Three bosons in a double well, in one dimension

Three bosons (ħ = m = 1) move in the continuum on the whole line, in the potential v(x) = −5 exp(−(x + 1)²/0.5625) − 6 exp(−(x − 1)²/0.5625). They have the Rydberg-dressed repulsion w(r) = 2/[1 + r⁶]. E is the lowest level, and E′ the second level.

Bounds, including those on v and orbital energies, are rounded outwards (lower ones down, upper ones up). Gaps come from the printed numbers.

Cutting the line at ±6 with Neumann conditions can only lower E, and v ≥ −0.001 outside. With one, two or three particles out there, their repulsion dropped and the rest bounded as below, the energy is at least −7.255 − 0.001 = −7.256, −4.094 − 2 × 0.001 = −4.096 or −3 × 0.001 = −0.003. So a lower bound for |x| < 6 holds on the whole line, up to −7.256.

Inside the cuts, orbitals 1 to 4 have energies of at least −4.094, −3.266, −1.179, −0.223. Dropping w gives E ≥ −3 × 4.094 = −12.282.

A preliminary trial state gives E ≤ −9.45. Bazley's inequality w ≥ P[P(w + c)⁻¹P]⁻¹P − c holds for any projection P and shift c > 0. If P keeps the orbital products with energy under the cutoff −9.45 + 3c, all others stay at or above −9.45, and a finite matrix gives the bound. Projected singly, the pairs in the orbitals (1,1,1), even or odd under exchange, would trade means for harmonic means:
pair | number | ⟨w⟩ | 1/⟨1/(w + 0.3)⟩ − 0.3
(1,1) even | 3 | 1.698 | 1.256
First order is about −12.282 + 3 × 1.698 ≈ −7.188. The cutoff −8.55 keeps five states and gives −9.716. The best trial state's main configurations in the first eight orbitals have these uncertified weights.
orbitals | energy | in that matrix's lowest state | in the best trial state
(1,1,2) | −2 × 4.094 − 3.266 = −11.454 | 0.8243 | 0.8302
(1,1,1) | −3 × 4.094 = −12.282 | 0.1404 | 0.1321
(1,1,3) | −2 × 4.094 − 1.179 = −9.367 | 0.0172 | 0.0226
(1,2,3) | −4.094 − 3.266 − 1.179 = −8.539 | left out | 0.0041
(1,2,2) | −4.094 − 2 × 3.266 = −10.626 | 0.0177 | 0.0025
(2,2,2) | −3 × 3.266 = −9.798 | 0.0003 | 0.0013
(1,2,4) | −4.094 − 3.266 − 0.223 = −7.583 | left out | 0.0008
all others | – | 0.0001 | 0.0064

Rayleigh–Ritz with walls at ±6 gives upper bounds, and gaps are relative to w's effect, 2.83.
c | cutoff | Neumann states | lower | upper | gap | time
0.3 | −8.55 | 5 | −9.72 | −9.40 | 11% | 60 ms
1 | −6.45 | 20 | −9.54 | −9.43 | 3.9% | 60 ms
2 | −3.45 | 62 | −9.470 | −9.453 | 0.60% | 70 ms
3 | −0.45 | 155 | −9.4636 | −9.4548 | 0.31% | 0.10 s
7 | 11.55 | 1050 | −9.4577 | −9.4563 | 0.049% | 0.81 s
With fewer states, Neumann cuts at ±2 give −9.880 inside and −8.532 outside, and walls there give −9.014. Neumann cuts at ±3 give −9.462 inside and −7.261 outside, and walls there give −9.451. Altogether −9.4577 ≤ E ≤ −9.4563.

The same method encloses the other state.
state | bound without w (inside the cuts) | main orbitals and weight | lower | upper | minus E
second level | −11.454 | (1,2,2), 89% | −8.5537 | −8.5522 | [0.9026, 0.9055]

Other repulsions give:
w | E | E′ − E
0.2/[1 + r⁶] | [−11.78479, −11.78470] | [0.59527, 0.59543]
0.5/[1 + r⁶] | [−11.16389, −11.16346] | [0.47012, 0.47096]
1/[1 + r⁶] | [−10.5054, −10.5041] | [0.8931, 0.8959]
3/[1 + r⁶] | [−8.4896, −8.4822] | [0.8613, 0.8760]